Weighted Anderson clusters for the spin-1 Heisenberg chain of linked isosceles triangles

Each cell n ∈ ℤ has spins aₙ, bₙ and cₙ of length 1 (ħ = 1), and

H = Σₙ [aₙ·bₙ + bₙ·cₙ + 0.5 aₙ·cₙ + 0.25 cₙ·aₙ₊₁].

Bound the ground-state energy per cell, e, by sharing each coupling among its copies in a finite cluster, equally and then optimally.

Gaps come from the printed, rounded bounds.

If the translates of K add up to H, then e is at least K's lowest level. All bounds are verified and rounded outwards. On the consecutive sites a₁, b₁, c₁, a₂ (written a₁…a₂), equal shares give

K = a₁·b₁ + b₁·c₁ + (1/2) a₁·c₁ + (1/4) c₁·a₂.

For total spin 0, with a₁ + b₁ of length 0, 1 or 2, the matrix is [[−5/2, √3/3, 0], [√3/3, −2, √15/12], [0, √15/12, −1]]. The sectors of K begin at −2.8962 for total spin 0 (3 multiplets), −2.812 for 1 (6), −2.336 for 2 (6), −0.304 for 3 (3) and 2.75 for 4 (1). The lowest is a root of 32λ³ + 176λ² + 290λ + 141. So e ≥ −2.897.

On a₁…b₂, equal shares give

K = (1/2) (a₁·b₁ + a₂·b₂ + a₁·c₁) + b₁·c₁ + (1/4) c₁·a₂.

The lowest sectors of K begin at −3.0972 for total spin 0 (6 multiplets), −3.075 for 1 (15), −2.574 for 2 (15) and −1.609 for 3 (10). So e ≥ −3.098.

The lowest multiplet has ⟨a₁·b₁⟩ = −1.00 and ⟨a₂·b₂⟩ = −1.87. To first order, moving part of a positive coupling to a copy with a higher mean raises the level. Optimizing and rounding gives

K = 0.9 a₁·b₁ + 0.1 a₂·b₂ + b₁·c₁ + 0.5 a₁·c₁ + 0.25 c₁·a₂.

The lowest sectors of K begin at −2.824 for total spin 0, −2.839 for 1, −2.631 for 2 and −2.111 for 3. So e ≥ −2.839.

Matrix-product states of bond dimension χ give e ≤ −2.777 (χ = 2), −2.797 (χ = 4), −2.8225 (χ = 8) and −2.8226 (χ = 16 to 48). For 8 of the 15 clusters tried, picked by their results, the table has the lower bound with equal shares, that level's total spin, and the bound with optimized shares. A gap is the distance to −2.8226 as a fraction of |e| ≈ 2.8226.

cluster | spins | states | equal shares | total spin | gap | optimized | gap | time
a₁…a₂ | 4 | 81 | −2.897 | 0 | 2.6% | −2.897 | 2.6% | 0.01 s
c₁…a₃ | 5 | 243 | −2.838 | 1 | 0.55% | −2.838 | 0.55% | 0.01 s
a₁…c₂ | 6 | 729 | −2.857 | 0 | 1.2% | −2.837 | 0.51% | 0.04 s
a₁…a₃ | 7 | 2187 | −2.833 | 1 | 0.37% | −2.8278 | 0.18% | 0.08 s
b₁…b₃ | 7 | 2187 | −3.544 | 0 | 26% | −2.8304 | 0.28% | 0.07 s
c₁…c₃ | 7 | 2187 | −2.833 | 1 | 0.37% | −2.8278 | 0.18% | 0.09 s
c₁…a₄ | 8 | 6561 | −2.834 | 0 | 0.40% | −2.8275 | 0.17% | 0.3 s
a₁…c₃ | 9 | 19683 | −2.8286 | 1 | 0.21% | −2.8247 | 0.074% | 0.7 s

So −2.8247 ≤ e ≤ −2.8226. The lower bound comes from the row a₁…c₃, by a separate certificate that is not printed. Optimized, a₁…a₃ already beats the −2.8286 of nine spins with equal shares. The cluster b₁…b₃, which cuts a₁·b₁, a₁·c₁ on the left and b₃·c₃, a₃·c₃ on the right, leaves an optimized gap of 0.0078, which is 1.5 times the 0.0052 of a₁…a₃, which cuts c₀·a₁ on the left and a₃·b₃, a₃·c₃ on the right. On a₁…a₃ optimizing gains 0.0052. With the rest kept equal, reweighting aₙ·bₙ and bₙ·cₙ alone recovers 19% of the unrounded gain; aₙ·cₙ alone, 9%; cₙ·aₙ₊₁ alone, 40% (separate gains need not add up).

On a₁…c₃, the rounded shares below, listed from left to right, prove e ≥ −2.8248. This cluster's −2.8247 in the table above uses the shares before rounding. At the optimum, some state of the lowest level gives all copies of a term one mean. The means are uncertified.

term | copies' means at equal shares | new shares | common mean at the optimum | trial state
aₙ·bₙ | −1.48, −1.39, −1.35 | 0.19, 0.59, 0.22 | −1.398 | −1.396
bₙ·cₙ | −1.35, −1.39, −1.48 | 0.22, 0.59, 0.19 | −1.398 | −1.396
aₙ·cₙ | 0.67, 0.59, 0.67 | 0.1, 0.3, 0.1 | 0.613 | 0.603
cₙ·aₙ₊₁ | −1.37, −1.37 | 0.125, 0.125 | −1.342 | −1.329

Periodic rings have the uncertified energies per cell −2.8358 for 2 cells (below [−2.8247, −2.8226]) and −2.8212 for 3 (above).

With coupling J on cₙ·aₙ₊₁, the cluster a₁…b₂ has these rounded best shares. The upper bounds use χ ≤ 16.

J | equal-share bound | shares of aₙ·bₙ | e ≥ | e ≤
0.125 | −3.025 | 1, 0 | −2.694 | −2.658
0.375 | −3.207 | 0.8, 0.2 | −3.018 | −2.990
0.5 | −3.342 | 0.75, 0.25 | −3.200 | −3.162
0.75 | −3.653 | 0.75, 0.25 | −3.562 | −3.515